Choosing moments to bound the energy of an acyclic C₁₃H₁₅ cation in the Hubbard model

The neutral parent is C₁₃H₁₅, with the SMILES [CH2]C(=C)C(=C)C(C=C)=CC=CC=C. Its 13 carbons, numbered in that order, have one π orbital each, and the 12 bonds are 1–2–3, 4–5, 6–7–8, 9–10–11–12–13, 2–4, 4–6 and 6–9. The Hamiltonian is H = −t Σ hᵢⱼ + U Σ nᵢ↑nᵢ↓, where hᵢⱼ = Σσ (c†ᵢσ cⱼσ + h.c.) hops along a bond. Here t = 1 and U = 2, so energies are in units of t.

E₀ is the lowest energy of this finite lattice model with 12 π electrons. Which of 11 families of constraints raise a lower bound on it most cheaply?

Bounds are rounded outwards (lower ones down, upper ones up). Unless stated otherwise, gaps and percentages come from the printed numbers.

The Hückel levels are ±2.210, ±1.762, ±1.499, ±1, ±0.823, ±0.294 and 0, so 12 free electrons close a shell below a gap of 0.294, at a total of −15.18. With the interaction, the best determinant found, which breaks spin symmetry with |n↑ − n↓| up to 0.70, gives E₀ ≤ −9.831, and a matrix-product state of bond dimension 200 gives E₀ ≤ −10.615. Their difference, 0.784, serves as the correlation energy.

A ground state makes the matrix ⟨A†B⟩ positive semidefinite for A, B in any list of operators, and has ⟨A†(Σnᵢ − 12)⟩ = 0, so the least ⟨H⟩ under these conditions is a lower bound. The first list has 1, cᵢσ, nᵢ, nᵢ↑nᵢ↓, cᵢ↑cᵢ↓, the spins Sᵢ and their adjoints. Averaging over spin rotations and the symmetry (1↔3) leaves 492 unknown moments, and the bound is −15.178, which up to rounding is no better than dropping the interaction. No state has the optimal moments found. They make atom 2 empty, single and double with probabilities p₀ = 0.000, p₁ = 1.000 and p₂ = 0.000, for which Cauchy–Schwarz limits √(⟨h₁₂⟩² + ⟨h₂₃⟩² + ⟨h₂₄⟩²) to √(8p₁)(√p₀ + √p₂) = 0.00, yet they have √(1.321² + 1.321² + 0.704²) = 2.00.

At atom 2 the equations of motion are
  [c₂↑, H] = −c₁↑ − c₃↑ − c₄↑ + 2n₂↓c₂↑,
  [n₂↓c₂↑, H] = 2n₂↓c₂↑ − (n₂↓c₁↑ − S⁻₂c₁↓ + c†₁↓c₂↑c₂↓) − (n₂↓c₃↑ − S⁻₂c₃↓ + c†₃↓c₂↑c₂↓) − (n₂↓c₄↑ − S⁻₂c₄↓ + c†₄↓c₂↑c₂↓).
They suggest some of these 11 candidates, each taken together with adjoints, spin-rotated images and i ↔ j:
- Hubbard operators: nᵢ↓cᵢ↑ on the 13 atoms
- hops: Σσ c†ᵢσ cⱼσ on the 12 bonds
- triplet pairs: cᵢ↑cⱼ↑ on the 12 bonds
- spin-dressed electrons: Sᶻᵢcⱼ↑ + S⁻ᵢcⱼ↓ on the 12 bonds
- charge-dressed electrons: nᵢcⱼ↑ on the 12 bonds
- pair-dressed holes: c†ⱼ↓cᵢ↑cᵢ↓ on the 12 bonds
- spin-3/2 operators: S⁺ᵢcⱼ↓ on the 12 bonds
- spin-dressed Hubbard operators: Sᶻᵢ(nⱼ↓ − ½)cⱼ↑ + S⁻ᵢ(nⱼ↑ − ½)cⱼ↓ on the 12 bonds
- distant spin dressings: Sᶻᵢcₖ↑ + S⁻ᵢcₖ↓ on the 14 pairs i, k two bonds apart
- distant pairs: cᵢσ cₖσ′ on the 14 pairs i, k two bonds apart
- two-site density matrices: ρ ⪰ 0 on the 12 bonds

Each round tries every candidate left. The table gives the share of the remaining gap that it closes, and in brackets the moments that it adds. Of those that close at least 2% and a third of the round's largest share, the best per added moment is kept. A row ends when its family is kept, and too large means over 3500 moments. Nothing tried in round 5 reaches 2%, so we stop there. Figures for sets whose bounds aren't printed use unrounded values.

candidate | round 1 | round 2 | round 3 | round 4 | round 5
Hubbard operators | 82% (200) | 71% (167)
hops | 37% (356) | 19% (334) | 0% (334) | 0.2% (334) | 1% (309)
triplet pairs | 0% (56) | <0.1% (56) | 0% (56) | 0% (56) | 0% (56)
spin-dressed electrons | 0% (466) | 47% (433) | 49% (655)
charge-dressed electrons | 50% (466) | 24% (433) | 15% (655) | 12% (1011) | too large
pair-dressed holes | 53% (443) | 27% (421) | 11% (643) | 20% (999) | too large
spin-3/2 operators | 0% (283) | 5% (261) | 0% (261) | 12% (172) | 0% (146)
spin-dressed Hubbard operators | 0% (516) | 19% (483) | 12% (655) | 29% (949) | too large
distant spin dressings | 0% (566) | 8% (566) | 40% (766) | 39% (1196)
distant pairs | 0% (304) | 3% (304) | 3% (279) | 6% (279) | 0% (260)
two-site density matrices | 41% (33)

round | added | moments | largest block | seconds for the kept set | E₀ ≥ | gap/correlation energy
1 | two-site density matrices | 525 | 24 | 0.4 | −13.325 | 346%
2 | Hubbard operators | 692 | 24 | 0.5 | −11.409 | 101%
3 | spin-dressed electrons | 1347 | 46 | 1.7 | −11.022 | 52%
4 | distant spin dressings | 2543 | 71 | 8.9 | −10.863 | 32%

The spin-dressed electrons work together with the two-site density matrices: they raise the bound by under 0.001 in round 1, but by 1.287 in round 2. Once the Hubbard operators are in, the gain from pair-dressed holes falls from 0.737 to 0.088. Leaving one family out of the final set multiplies its gap by 1.01 (two-site density matrices), 5.4 (Hubbard operators), 1.92 (spin-dressed electrons) and 1.64 (distant spin dressings).

Here are some uncertified moments of the optima found, beside the symmetry-averaged trial state's. Spin correlations are left out where the energy needn't fix them yet.

moment | round 1 | round 2 | round 4 | trial state
⟨n₁⟩ | 0.659 | 0.933 | 0.903 | 0.990
⟨n₂⟩ | 0.886 | 0.923 | 0.939 | 0.995
⟨n₄⟩ | 1.000 | 0.937 | 0.943 | 0.947
⟨n₅⟩ | 0.985 | 0.920 | 0.906 | 0.914
⟨n₆⟩ | 0.934 | 0.890 | 0.905 | 0.860
⟨n₁↑n₁↓⟩ | 0.016 | 0.052 | 0.071 | 0.101
⟨n₂↑n₂↓⟩ | 0.076 | 0.152 | 0.156 | 0.182
⟨n₄↑n₄↓⟩ | 0.072 | 0.141 | 0.155 | 0.164
⟨n₅↑n₅↓⟩ | 0.065 | 0.071 | 0.087 | 0.100
⟨n₆↑n₆↓⟩ | 0.024 | 0.108 | 0.139 | 0.135
⟨h₁₂⟩ | 1.209 | 1.231 | 1.194 | 1.209
⟨h₂₄⟩ | 0.976 | 0.762 | 0.750 | 0.710
⟨h₄₅⟩ | 1.379 | 1.407 | 1.401 | 1.410
⟨h₄₆⟩ | 0.979 | 0.877 | 0.883 | 0.890
⟨h₆₇⟩ | 1.179 | 0.972 | 0.939 | 0.916
⟨S₁·S₂⟩ | – | – | −0.238 | −0.264
⟨S₂·S₄⟩ | – | – | −0.078 | −0.074
⟨S₄·S₅⟩ | – | – | −0.323 | −0.324
⟨S₄·S₆⟩ | – | – | −0.115 | −0.107

The mean occupations per one-electron orbital, each rounded on its own, are:

level | round 1 | round 2 | round 4 | trial state
−2.210 | 1.985 | 1.971 | 1.955 | 1.960
−1.762 | 1.995 | 1.954 | 1.940 | 1.946
−1.499 | 1.994 | 1.941 | 1.927 | 1.931
−1.000 | 1.974 | 1.864 | 1.893 | 1.907
−0.823 | 1.968 | 1.818 | 1.831 | 1.865
−0.294 | 1.753 | 1.108 | 1.213 | 0.979
0.000 | 0.181 | 0.823 | 0.806 | 1.000
0.294 | 0.040 | 0.273 | 0.139 | 0.089
0.823 | 0.010 | 0.104 | 0.092 | 0.115
1.000 | 0.046 | 0.082 | 0.071 | 0.071
1.499 | 0.014 | 0.044 | 0.052 | 0.057
1.762 | 0.013 | 0.017 | 0.046 | 0.046
2.210 | 0.029 | 0.002 | 0.034 | 0.034

With the multipliers checked in interval arithmetic, the families kept give −10.863 ≤ E₀ ≤ −10.615. For other values of U, here is the bracket with the first list and Hubbard operators, and the share of it that one more family closes.

U | 1 | 4 | 8 | 16
E₀ ≤ | −12.506 | −8.020 | −5.555 | −3.947
E₀ ≥ | −12.945 | −9.412 | −7.390 | −5.889
hops | 0% | 0% | 0% | 0%
triplet pairs | 0% | 0% | 0% | 0%
spin-dressed electrons | 45% | 48% | 49% | 52%
charge-dressed electrons | 15% | 14% | 19% | 35%
pair-dressed holes | 8% | 5% | 3% | 2%
spin-3/2 operators | 0% | 0% | 0% | 0%
spin-dressed Hubbard operators | 7% | 9% | 15% | 26%
distant spin dressings | 41% | 34% | 30% | 28%
distant pairs | 0% | 0% | 0% | 0%
two-site density matrices | 3% | 6% | 27% | 54%